A bulk donor with Rashba coupling, in a Zeeman field

In effective atomic units, H = ½p² + 0.2(σ_xp_y − σ_yp_x) − 0.05σ_z − 1/r, with Pauli matrices σ. Enclose E, the second level with J_z = L_z + σ_z/2 = 1/2 and even parity in z, in the 3D continuum.

Bounds, including intermediate ones, are rounded outwards (lower ones down, upper ones up). Gaps and percentages come from the printed numbers.

Without the attraction, H₀ has the lowest band ½p² − √((0.2p_y)² + (0.2p_x)² + 0.05²). At its minimum the spin lies along the field, and the energy is E₀ = −0.05.

Giving 0.36p² to the attraction puts its second level in this sector, n = 2, at −0.125/0.72. Then the band of H₀ − 0.36p² starts at −0.2²/0.56 − 0.28·0.05²/0.08 ≥ −0.0802. Together, E ≥ −0.2539.

To prove E ≥ ε, show that H − ε has at most one negative eigenvalue. For a share t of the kinetic energy, write H − ε = [t(p² + λ²)/2 − 1/r] + W. The bracket is diagonal in the Sturmians, which are Coulomb functions with the common exponent λ and ⟨1/r⟩ = 1. Its entries are tλn − 1, with n = radial nodes + ℓ + 1, so only the first few are negative. If W ≥ 0, then W ≥ WP(PWP)⁻¹PW for any projector P (Aronszajn), and with P on a few Sturmians that leaves a finite matrix.

Now P takes all Sturmians with n ≤ N. The upper bound is Rayleigh–Ritz's in the same shells, with its own λ, and both are checked in interval arithmetic.
N | functions | λ | t | lower | upper | gap/binding | seconds, given λ
2 | 3 | 0.7 | 0.6 | −0.211 | −0.175 | 0.25 | 0.009
3 | 6 | 0.6 | 0.68 | −0.19653 | −0.1950 | 0.010 | 0.009
5 | 15 | 0.6 | 0.68 | −0.1960531 | −0.1960482 | 3.4e-5 | 0.009
7 | 28 | 0.6 | 0.68 | −0.1960520300 | −0.1960520204 | 6.6e-8 | 0.01
The binding energy obeys 0.1460520204 ≤ E₀ − E ≤ 0.1460520300, and relative gaps use its lower end. The earlier lower bound falls short of the best upper one by 40% (shared kinetic energy).

Keeping only the lowest angular momenta, at N = 5 and the same λ, with t searched afresh:
max ℓ | its weight in ψ at N = 7 (uncertified) | lower | upper
0 | 0.9176 | −0.210 | −0.174
1 | 0.0782 | −0.19658 | −0.19522
2 | 0.0040 | −0.196096 | −0.195980
3 | 2.0e-4 | −0.1960536 | −0.1960469

The best Ritz function's moments (uncertified) are ⟨1/r⟩ ≈ 0.266, ⟨r⟩ ≈ 5.38, ⟨σ_xp_y − σ_yp_x⟩ ≈ −0.210 and ⟨σ_z⟩ ≈ 0.843.

Other levels, bounded the same way:
sector | level | lower | upper | level − E ≥ | ≤
J_z = −1/2, even in z | 1 | −0.49673 | −0.49669 | −0.30068 | −0.30063
J_z = 3/2, even in z | 1 | −0.21153 | −0.21152 | −0.01548 | −0.01546
J_z = −3/2, even in z | 1 | −0.17217 | −0.17216 | 0.02388 | 0.02390
J_z = 1/2, even in z | 1 | −0.58292 | −0.58290 | −0.38687 | −0.38684

Varying a factor on the coupling:
factor | E₀ | binding at least | at most
0.3 | −0.05 | 0.12690 | 0.12691
0.7 | −0.05 | 0.13534 | 0.13535
1 | −0.05 | 0.14605 | 0.14606
1.4 | −0.05514 | 0.16104 | 0.16105